Necessary and sufficient conditions for the Woods–Saxon well of radius 6 to bind

In the continuum in three dimensions, H = −∇² − g v(r) (ħ = 1, mass ½), with v(r) = 1/(1 + e^(r − 6)). For angular momenta ℓ = 0, 1, 3, 4, 5, 6 and 10, bound the coupling at which the first bound state appears.

Bounds and their coefficients are rounded outwards (lower bounds down, sufficient couplings up). The table of lower bounds and the errors come from the printed numbers.

With t = ln r and λ = ℓ + ½, a sector binds exactly when some w(t), which stands for √r times the radial function, has ∫(w′² + λ²w²) dt < g∫q w² dt, where q = r²v. Hölder's inequality and the sharp Sobolev inequality on the line then require g^p I(p) ≥ C(2λ)^(2p−1), with I(p) = ∫q^p dt and C = p^p Γ(p)²/((p − 1)^(p−1) Γ(2p)) (Glaser–Martin–Grosse–Thirring). p = 1 is Bargmann's condition.

I(1) = ∫ r/(1 + e^(r − 6)) dr ≈ 19.6425, so g ≥ 0.10182λ
I(5/4) = ∫ r^(3/2)/(1 + e^(r − 6))^(5/4) dr ≈ 35.3167, so g ≥ 0.14892λ^(6/5)
I(3/2) = ∫ r²/(1 + e^(r − 6))^(3/2) dr ≈ 65.4669, so g ≥ 0.15721λ^(4/3)
I(2) = ∫ r³/(1 + e^(r − 6))² dr ≈ 237.770, so g ≥ 0.14976λ^(3/2)
I(3) = ∫ r⁵/(1 + e^(r − 6))³ dr ≈ 3523.40, so g ≥ 0.12689λ^(5/3)
I(4) = ∫ r⁷/(1 + e^(r − 6))⁴ dr ≈ 56350.5, so g ≥ 0.11136λ^(7/4)
I(6) = ∫ r¹¹/(1 + e^(r − 6))⁶ dr ≈ 1.59911×10⁷, so g ≥ 0.093998λ^(11/6)
p → ∞ is Hardy's bound. q peaks at r ≈ 5.45, where dq/dr = 2r/(1 + e^(r − 6)) − r²e^(r − 6)/(1 + e^(r − 6))² vanishes, and q ≤ 18.836 gives g ≥ 0.053089λ².

The resulting lower bounds on g are:
ℓ | p = 1 | 5/4 | 3/2 | 2 | 3 | 4 | 6 | ∞
0 | 0.0509 | 0.06482 | 0.0623 | 0.0529 | 0.0399 | 0.0331 | 0.0263 | 0.0132
1 | 0.152 | 0.242 | 0.269 | 0.2751 | 0.249 | 0.226 | 0.197 | 0.119
3 | 0.356 | 0.669 | 0.835 | 0.980 | 1.0237 | 0.997 | 0.934 | 0.650
4 | 0.458 | 0.905 | 1.16 | 1.42 | 1.556 | 1.548 | 1.481 | 1.07
5 | 0.560 | 1.15 | 1.52 | 1.93 | 2.174 | 2.199 | 2.140 | 1.60
6 | 0.661 | 1.40 | 1.90 | 2.48 | 2.872 | 2.946 | 2.907 | 2.24
10 | 1.06 | 2.50 | 3.61 | 5.09 | 6.38 | 6.82 | 7.003 | 5.85

As v never rises, the s wave also needs √g ∫√v dr ≥ π/2 (Calogero–Cohn), and ∫√v dr ≈ 7.38753 gives g ≥ 0.0452. Martin's s-wave condition is g² ∫v dr ∫r²v dr ≥ 1. Here ∫v dr ≈ 6.00248 and ∫r²v dr ≈ 91.7442, so g ≥ 0.0426.

Any trial w gives a sufficient coupling, the left side's integral over the right's. Calogero's has a kink at r = R, and the Sobolev optimizers are smooth.
ℓ = 0: √min(r/R, R/r) with R = 4.8 gives 1/13.882, or 0.0721. √sech(ln(r/4.5)) gives (3π/8)/17.6169, or 0.0669.
ℓ = 1: min(r/R, R/r)^(3/2) with R = 5 gives 3/8.6038, or 0.349. sech(3 ln(r/4.8)/2) gives 4/14.1700, or 0.2823.
ℓ = 3: min(r/R, R/r)^(7/2) with R = 5.3 gives 7/4.7430, or 1.48. sech²(7 ln(r/5)/4) gives (56/5)/10.8075, or 1.0364.
ℓ = 4: min(r/R, R/r)^(9/2) with R = 5.4 gives 9/3.8400, or 2.35. sech²(9 ln(r/5.1)/4) gives (72/5)/9.15518, or 1.5729.
ℓ = 5: min(r/R, R/r)^(11/2) with R = 5.4 gives 11/3.2202, or 3.42. sech³(11 ln(r/5.1)/6) gives (704/35)/9.07417, or 2.2167.
ℓ = 6: min(r/R, R/r)^(13/2) with R = 5.5 gives 13/2.7617, or 4.71. sech³(13 ln(r/5.2)/6) gives (832/35)/8.01918, or 2.9644.
ℓ = 10: min(r/R, R/r)^(21/2) with R = 5.5 gives 21/1.7582, or 11.95. sech⁵(21 ln(r/5.3)/10) gives (512/11)/6.62727, or 7.0234.

A validated node count gives the true thresholds, and relative errors are measured from the middle of its interval. The table has them for the better upper bound and for the best finite p above. Its last columns share out the latter's loss, unless that is negligible, between the two inequalities, in the true state (uncertified).
ℓ | between | upper bound's error | p | its error | Hölder's share | Sobolev's
0 | 0.065548 and 0.065549 | 2.1% | 5/4 | 1.1% | 84% | 16%
1 | 0.28022 and 0.28023 | 0.74% | 2 | 1.8% | 74% | 26%
3 | 1.03252 and 1.03253 | 0.38% | 3 | 0.85% | 73% | 27%
4 | 1.56862 and 1.56863 | 0.27% | 3 | 0.80% | 74% | 26%
5 | 2.21109 and 2.21110 | 0.25% | 4 | 0.55% | 71% | 29%
6 | 2.95986 and 2.95987 | 0.15% | 4 | 0.47% | 74% | 26%
10 | 7.01737 and 7.01738 | 0.086% | 6 | 0.20% | 73% | 27%